A Delsarte–Yudin test of the harmonic frame {0, 1, 2, 3} modulo 6 as a ground state of exp(−r²) on ℂP³

N = 6 pure states of a system with 4 levels act as classical particles. Unit vectors x and y have the distance r = √(1 − |⟨x,y⟩|²). The energy E sums exp(−r²) over all 15 pairs, and E₀ is its minimum. The candidate is the states with amplitudes ω^(ja)/√4, where ω = exp(2πi/6), a runs over 0, 1, 2, 3, and j = 0, …, 5.

Bounds are rounded outwards (lower ones down, upper ones up). Unlike other decimals, differences from a bound (also as percentages) use its printed value.

Among the a, the differences 1, 2, …, 3 modulo 6 occur 3, 2, 2 times. So |Σ ω^(ja)|² = 3, 1, 0 for j = 1, …, 3, and dividing by 16 gives the squared overlaps.

With t = |⟨x,y⟩|², a pair has f(t) = exp(t − 1). The zonal polynomials of ℂP³ are P₁ = (4t − 1)/3, P₂ = (15t² − 10t + 1)/6, P₃ = (56t³ − 63t² + 18t − 1)/10, P₄ = (210t⁴ − 336t³ + 168t² − 28t + 1)/15, … Decimals are calculated from unrounded values, and then rounded.
t | partners n | f | P₁ | P₂ | P₃ | P₄
0 | 1 | 0.3678794 | −1/3 | 1/6 | −1/10 | 1/15
1/16 | 2 | 0.3916056 | −1/4 | 37/512 | −11/1024 | −377/32768
3/16 | 2 | 0.4437473 | −1/12 | −89/1536 | 271/5120 | −9799/491520
So E/N = ½ Σ n f = 1.019293. The candidate's structure factors S_k = 1 + Σ n P_k are S₁ = 0, S₂ = 153/128, S₃ = 63/64, S₄ = 8223/8192, so it's a 1-design. Any configuration's S_k are sums of squares, and for h = Σ c_k P_k,
2E/N = 6c₀ − h(1) + Σ n (f − h) + Σ_(k≥1) c_k S_k.
A bound needs h ≤ f and c₁, c₂, … ≥ 0.

Interpolating f at its own 0, 1/16, 1/16, 3/16, 3/16 gives Newton coefficients 0.3678794, 0.379619, 0.1917865, 0.06632633, 0.01694835, and h = 0.4817808 + 0.3911374 P₁ + 0.1078265 P₂ + 0.0157406 P₃ + 0.001210597 P₄. It proves E₀/N ≥ 0.94649, and misses the candidate by (c₂S₂ + c₃S₃ + c₄S₄)/2 ≈ 0.0728.

With S₁ = 0 the 5 partners have the mean t = 1/10, so Jensen's inequality suggests a tangent there. At t = 1/10, f = 0.4065697 and f′ = 0.4065697, so the tangent is h = 0.4675551 + 0.3049272 P₁. The slack f − h = (t − 1/10)² f⁽²⁾(ξ)/2 is nonnegative, like every derivative of f. Hence E₀/N ≥ (6c₀ − h(1))/2 ≈ (6 × 0.4675551 − 0.772482)/2, and
1.01642 ≤ E₀/N ≤ 1.01930.

These bounds differ by 0.00288, which is 1.6% of the 0.185 saved over random positions. Of the slack, 34.3% comes from t = 0, 9.8% from t = 1/16 and 55.9% from t = 3/16. The candidate is not a ground state: numerical descent reaches a verified E/N ≤ 1.01754, which is below the candidate's E/N by 0.00175, or 61% of the gap. So 1.01642 ≤ E₀/N ≤ 1.01754.